Three proposed lower bounds for three attracting masses, 2, 2 and 5

In the 3D continuum (ħ = 1), three particles with masses 2, 2 and 5 have
H = p₁²/4 + p₂²/4 + p₃²/10 − 3/r₁₂ − 1/r₁₃ − 5/r₂₃.
E is the bottom of the spectrum at zero total momentum, with no exchange symmetry imposed.
Test these claims.
(a) Give the pairs 4/9, 7/9 and 7/9 of their own relative kinetic energy, which divides their ground states by those numbers: E ≥ −(9/2)/(4/9) − (5/7)/(7/9) − (125/7)/(7/9).
(b) The local energy of exp(−3r₁₂/2 − 5r₁₃/7 − 25r₂₃/7) is at least its value for a large triangle, where the 1/r terms vanish and no cosine exceeds 1: E ≥ (−9/2 − 5/7 − 125/7 − 15/7 − 75/7 − 100/49)/4.
(c) The local energy of exp(−3r₁₂ − 10r₁₃/7 − 50r₂₃/7) is −323/14 − (15/7)·cos θ₁ − (75/7)·cos θ₂ − (100/49)·cos θ₃, with θᵢ the angle at i. A triangle's cosines sum to at most 3/2, at 60°, so E ≥ −323/14 − (15/7 + 75/7 + 100/49)/2.

Final and intermediate bounds are rounded outwards (lower ones down, upper ones up) unless marked otherwise, with their coefficients rounded in the safe direction. Gaps come from the printed bounds.

1. A trial state. Any state's mean energy bounds E from above. Put r₁₂ = x + y, r₁₃ = x + z, r₂₃ = y + z, with volume r₁₂r₁₃r₂₃ dx dy dz. For the weight exp(−αx − βy − γz), let Π = αβγ. In units of 1/Π³, the overlap (the integral of 1) is 2(α + β + γ)(αβ + αγ + βγ) − 4Π, and the integral of 1/r₁₂ is 2α²β² + (α + β + γ)Π. By parts, ψ = e^(−F) has ⟨p²⟩ = ⟨∇²F⟩/2. Take ψ = exp(−r₁₂ − r₁₃ − 5r₂₃/2).
ψ² has (α, β, γ) = (4, 7, 7), Π = 196 and overlap 2·18·105 − 4·196 = 2996. 1/r₁₂ gives 2·28² + 3528 = 5096, 1/r₁₃ gives 2·28² + 3528 = 5096 and 1/r₂₃ gives 2·49² + 3528 = 8330.
Then p₁² gives 5096 + 5096 = 10192, p₂² gives 5096 + (5/2)·8330 = 25921 and p₃² gives 5096 + (5/2)·8330 = 25921. The kinetic energy is (1/4)·10192 + (1/4)·25921 + 0.1·25921 = 11620.35 and the net attraction is 3·5096 + 5096 + 5·8330 = 62034.
Multiplying the exponents by λ gives ⟨H⟩ ≤ 3.8787λ² − 20.705λ. At λ ≈ 2.669, E ≤ −20.705²/(4·3.8787) ≤ −27.63.

2. A bound that holds. Each of these momenta is conjugate to its pair's separation, and is squared using p₁ + p₂ + p₃ = 0:
k₁₂ = 0.8p₁ − p₂/5, k₁₂² = 0.8p₁² + p₂²/5 − 0.16p₃²
k₁₃ = 0.8p₁ − p₃/5, k₁₃² = 0.8p₁² − 0.16p₂² + p₃²/5
k₂₃ = 0.6p₂ − 0.4p₃, k₂₃² = −0.24p₁² + 0.6p₂² + 0.4p₃²
The kinetic energy is at least 0.322k₁₂² + 0.0904k₁₃² + 0.333k₂₃², term by term:
p₁²: 0.8·0.322 + 0.8·0.0904 − 0.24·0.333 = 1/4
p₂²: 0.2·0.322 − 0.16·0.0904 + 0.6·0.333 ≤ 1/4
p₃²: −0.16·0.322 + 0.2·0.0904 + 0.4·0.333 ≤ 0.1
As ak² − g/r ≥ −g²/(4a), E ≥ −(9/0.322 + 1/0.0904 + 25/0.333)/4 ≥ −28.53.

3. The claims.
(a) comes to −34.01 (rounded down), and is sound. At zero total momentum the pairs' kinetic energies add up to the total with the weights (mᵢ + mⱼ)/9, which are 4/9, 7/9 and 7/9.
(b) comes to −9.50 (rounded down), and is false: the trial state lies at least 18.13 below it. Those exponents are half the cusp values, so −3/(2r₁₂) − 1/(2r₁₃) − 5/(2r₂₃) is left over and the local energy has no lower bound.
(c) comes to −30.52 (rounded up). That's true, as E ≥ −28.53, but the argument fails. With unequal weights the equilateral triangle isn't the worst: the cosine terms reach ((75/7)·(15/7)/(100/49) + (75/7)·(100/49)/(15/7) + (15/7)·(100/49)/(75/7))/2 ≈ 10.93, not 7.449.

Result: −28.53 ≤ E ≤ −27.63. Relative to the trial state's total binding, 27.63, the gaps are 3.3% (shared kinetic energy) and 23.1% (claim (a)).